Handy–Bessis bounds for the well 0.1x⁸ − x³

A particle on the whole line has H = p² + V, with V = 0.1x⁸ − x³ and ħ = 2m = 1. Bound the lowest level, E₀.

Bounds, including derived ones, are rounded outwards (lower ones down, upper ones up). Widths come from the printed numbers.

The lowest state has no node, so μₜ = ∫xᵗψ dx are the moments of a positive measure. For a test function h, (H − E)h = R with
  R = −h″ + (0.1x⁸ − x³ − E)h.
At E = E₀, ∫Rψ dx = 0. Taking h = xᵗ gives
  0.1μₜ₊₈ − μₜ₊₃ − Eμₜ − t(t − 1)μₜ₋₂ = 0
With μ₀ = 1, in terms of E, μ₁, μ₂, μ₃, μ₄, μ₅ and μ₆,
  μ₈ = 10E + 10μ₃
  μ₉ = 10Eμ₁ + 10μ₄
  μ₁₀ = 20 + 10Eμ₂ + 10μ₅
  μ₁₁ = 60μ₁ + 10Eμ₃ + 10μ₆

Their Hankel matrix must be positive. For instance,
  μ₆μ₈ − μ₇² = 10Eμ₆ + 10μ₃μ₆ − μ₇² ≥ 0
  μ₈μ₁₀ − μ₉² = 200E + 100E²μ₂ + 200μ₃ + 100Eμ₅ − 100E²μ₁² − 200Eμ₁μ₄ + 100Eμ₂μ₃ + 100μ₃μ₅ − 100μ₄² ≥ 0
Where that fails, some h has R > 0, which the integral above forbids at E₀. At E = 0,
  h = x⁶ − 5x⁴ − 10x³ − 7x² + 37x + 72
  h″ = 30x⁴ − 60x² − 60x − 14
  R = 0.1x¹⁴ − 0.5x¹² − x¹¹ − 0.7x¹⁰ + 2.7x⁹ + 7.2x⁸ + 5x⁷ + 10x⁶ + 7x⁵ − 67x⁴ − 72x³ + 60x² + 60x + 14
R is positive, with minimum 1.3 at x ≈ 1.28. As h > 0 too, the local energy E + R/h exceeds E, and E₀ > 0 (Barta).
At E = 1.2,
  h = x⁶ − 2x⁵ − 20x⁴ + 30x³ + 140x² − 100x − 250
  h″ = 30x⁴ − 40x³ − 240x² + 180x + 280
  R = 0.1x¹⁴ − 0.2x¹³ − 2x¹² + 3x¹¹ + 14x¹⁰ − 11x⁹ − 23x⁸ + 20x⁷ − 31.2x⁶ − 137.6x⁵ + 94x⁴ + 254x³ + 72x² − 60x + 20
R is positive, with minimum 12 at x ≈ 1.74. Here h changes sign at x ≈ −1.27 and 1.86. Kept only where h < 0, so that hR < 0, the test function is a trial state of energy below E, so E₀ < 1.2.
The table has the best bounds found as more moments are used, each with an exactly checked h. Diagonalization guides the search for E. The interval's width is relative to the first excitation energy, E₁ − E₀ ≈ 2.21.

moments up to | matrix size | E₀ | width | seconds
x⁸ | 5 | ≥ −1.4 | — | 0.02
x¹⁰ | 6 | ≥ −1.4 | — | 0.02
x¹² | 7 | ≥ −0.7 | — | 0.02
x¹⁴ | 8 | [0.13, 0.97] | 0.38 | 0.03
x¹⁶ | 9 | [0.29, 0.78] | 0.22 | 0.03
x²⁰ | 11 | [0.45, 0.56] | 0.050 | 0.04
x²⁴ | 13 | [0.489, 0.511] | 0.010 | 0.06
x²⁸ | 15 | [0.5023, 0.5062] | 0.0018 | 0.08
x³² | 17 | [0.50291, 0.50358] | 3.0×10⁻⁴ | 0.1
x⁴⁰ | 21 | [0.503401, 0.503421] | 9.0×10⁻⁶ | 0.3

Any positive factor may multiply both the measure and the test function, which changes the recursion. With moments up to x²⁰, and factors scaled to the diagonalized state's size:

factor | E₀ | width
exp(−0.16x²) | [0.43, 0.537] | 0.048
exp(−0.4x²) | [0.44, 0.528] | 0.040
exp(−x²) | [0.482, 0.56] | 0.035
exp(−0.06x⁴) | [0.484, 0.511] | 0.012
exp(−0.14x⁴) | [0.5021, 0.511] | 0.0040
exp(−0.4x⁴) | ≤ 0.64 | —

With the factor exp(−0.14x⁴),
  R = −h″ + 1.12x³h′ + (0.1x⁸ − 0.3136x⁶ − x³ + 1.68x² − E)h
  0.1μₜ₊₈ − 0.3136μₜ₊₆ − μₜ₊₃ + 0.56(2t + 3)μₜ₊₂ − Eμₜ − t(t − 1)μₜ₋₂ = 0
At E = 0.48,
  h = x⁸ − 1.3x⁷ − 11x⁶ + 5x⁵ + 44x⁴ − 11x³ − 76x² + 134x + 316
  h′ = 8x⁷ − 9.1x⁶ − 66x⁵ + 25x⁴ + 176x³ − 33x² − 152x + 134
  h″ = 56x⁶ − 54.6x⁵ − 330x⁴ + 100x³ + 528x² − 66x − 152
  R = 0.1x¹⁶ − 0.13x¹⁵ − 1.4136x¹⁴ + 0.90768x¹³ + 7.8496x¹² − 3.668x¹¹ − 9.4584x¹⁰ + 15.4736x⁹ − 42.4464x⁸ − 48.9984x⁷ + 132.2224x⁶ + 72.76x⁵ − 123.04x⁴ − 35.52x³ + 39.36x² + 1.68x + 0.32
R is positive, with minimum 0.30 at x ≈ −0.0208. Also h > 0, so E₀ > 0.48.
At E = 0.55,
  h = x⁶ − 0.3x⁵ − 4.7x⁴ + 1.3x³ + 9.2x² − 16x − 34.8
  h′ = 6x⁵ − 1.5x⁴ − 18.8x³ + 3.9x² + 18.4x − 16
  h″ = 30x⁴ − 6x³ − 56.4x² + 7.8x + 18.4
  R = 0.1x¹⁴ − 0.03x¹³ − 0.7836x¹² + 0.22408x¹¹ + 2.39392x¹⁰ − 3.00768x⁹ + 2.33488x⁸ + 7.5336x⁷ − 19.88872x⁶ − 2.483x⁵ + 24.649x⁴ − 4.715x³ − 7.124x² + x + 0.74
R is positive, with minimum 0.055 at x ≈ 0.566. Here h changes sign at x ≈ −1.66 and 2.36, so E₀ < 0.55.

moments up to | E₀ with this factor | width | seconds
x⁸ | ≥ −0.8 | — | 0.02
x¹⁰ | [−0.1, 1.7] | 0.81 | 0.03
x¹² | [0.27, 1.1] | 0.38 | 0.03
x¹⁴ | [0.29, 0.537] | 0.11 | 0.04
x¹⁶ | [0.485, 0.537] | 0.024 | 0.05
x²⁰ | [0.5021, 0.511] | 0.0040 | 0.07
x²⁴ | [0.50310, 0.50363] | 2.4×10⁻⁴ | 0.09
x²⁸ | [0.503406, 0.503433] | 1.2×10⁻⁵ | 0.1
x³² | [0.5034108, 0.5034149] | 1.9×10⁻⁶ | 0.2
x⁴⁰ | [0.50341362, 0.50341364] | 9.0×10⁻⁹ | 0.3

Perturbation theory about the oscillator 4x², whose lowest state is exp(−x²), multiplies that state by 1 + h₁ + h₂ + …, with
  h₁ = (1920x + 7365x² + 1280x³ − 210x⁴ − 112x⁶ − 48x⁸)/15360
Its partial sums, of the terms as rounded, compare with the best bounds on E₀ as follows.

order | energy term | sum | (sum − nearer bound)/(E₁ − E₀)
0 and 1 | 533/512 ≈ 1.04102 | 1.04102 | 0.24
2 | ≈ −0.23154 | 0.80948 | 0.14
3 | ≈ −0.10443 | 0.70505 | 0.091
4 | ≈ −0.20467 | 0.50038 | −0.0014
5 | ≈ 2.09158 | 2.59196 | 0.95
6 | ≈ −59.17998 | −56.58802 | −26

Let E* be the lowest level for V = 0.1x⁸ − 0.5x³. With test functions exp(−0.14x⁴) h,
  R = −h″ + 1.12x³h′ + (0.1x⁸ − 0.3136x⁶ − 0.5x³ + 1.68x² − E)h
  0.1μₜ₊₈ − 0.3136μₜ₊₆ − 0.5μₜ₊₃ + 0.56(2t + 3)μₜ₊₂ − Eμₜ − t(t − 1)μₜ₋₂ = 0
  μ₈ = 10E − 16.8μ₂ + 5μ₃ + 3.136μ₆
  μ₉ = 10Eμ₁ − 28μ₃ + 5μ₄ + 3.136μ₇
  μ₁₀ = (312500 + 490000E − 823200μ₂ + 156250Eμ₂ + 245000μ₃ − 612500μ₄ + 78125μ₅ + 153664μ₆)/15625
At E = −0.1,
  h = 1
  h′ = 0
  h″ = 0
  R = 0.1x⁸ − 0.3136x⁶ − 0.5x³ + 1.68x² + 0.1
R is positive, with minimum 0.10 at x = 0. Also h > 0, so E* > −0.1.
At E = 0.8,
  h = x⁶ − 6x⁴ + x³ + 18x² − 11x − 53
  h′ = 6x⁵ − 24x³ + 3x² + 36x − 11
  h″ = 30x⁴ − 72x² + 6x + 36
  R = 0.1x¹⁴ − 0.9136x¹² + 0.1x¹¹ + 3.6816x¹⁰ − 1.9136x⁹ − 2.5448x⁸ + 6.4496x⁷ − 21.6392x⁶ − 3.96x⁵ + 50.86x⁴ − 5.1x³ − 31.44x² + 2.8x + 6.4
R is positive, with minimum 0.21 at x ≈ −0.607. Here h changes sign at x ≈ −1.99 and 2.25, so E* < 0.8.
Moments up to x⁴⁰ put E* in [0.71102481, 0.71102483], and E* − E₀ in [0.20761117, 0.20761121].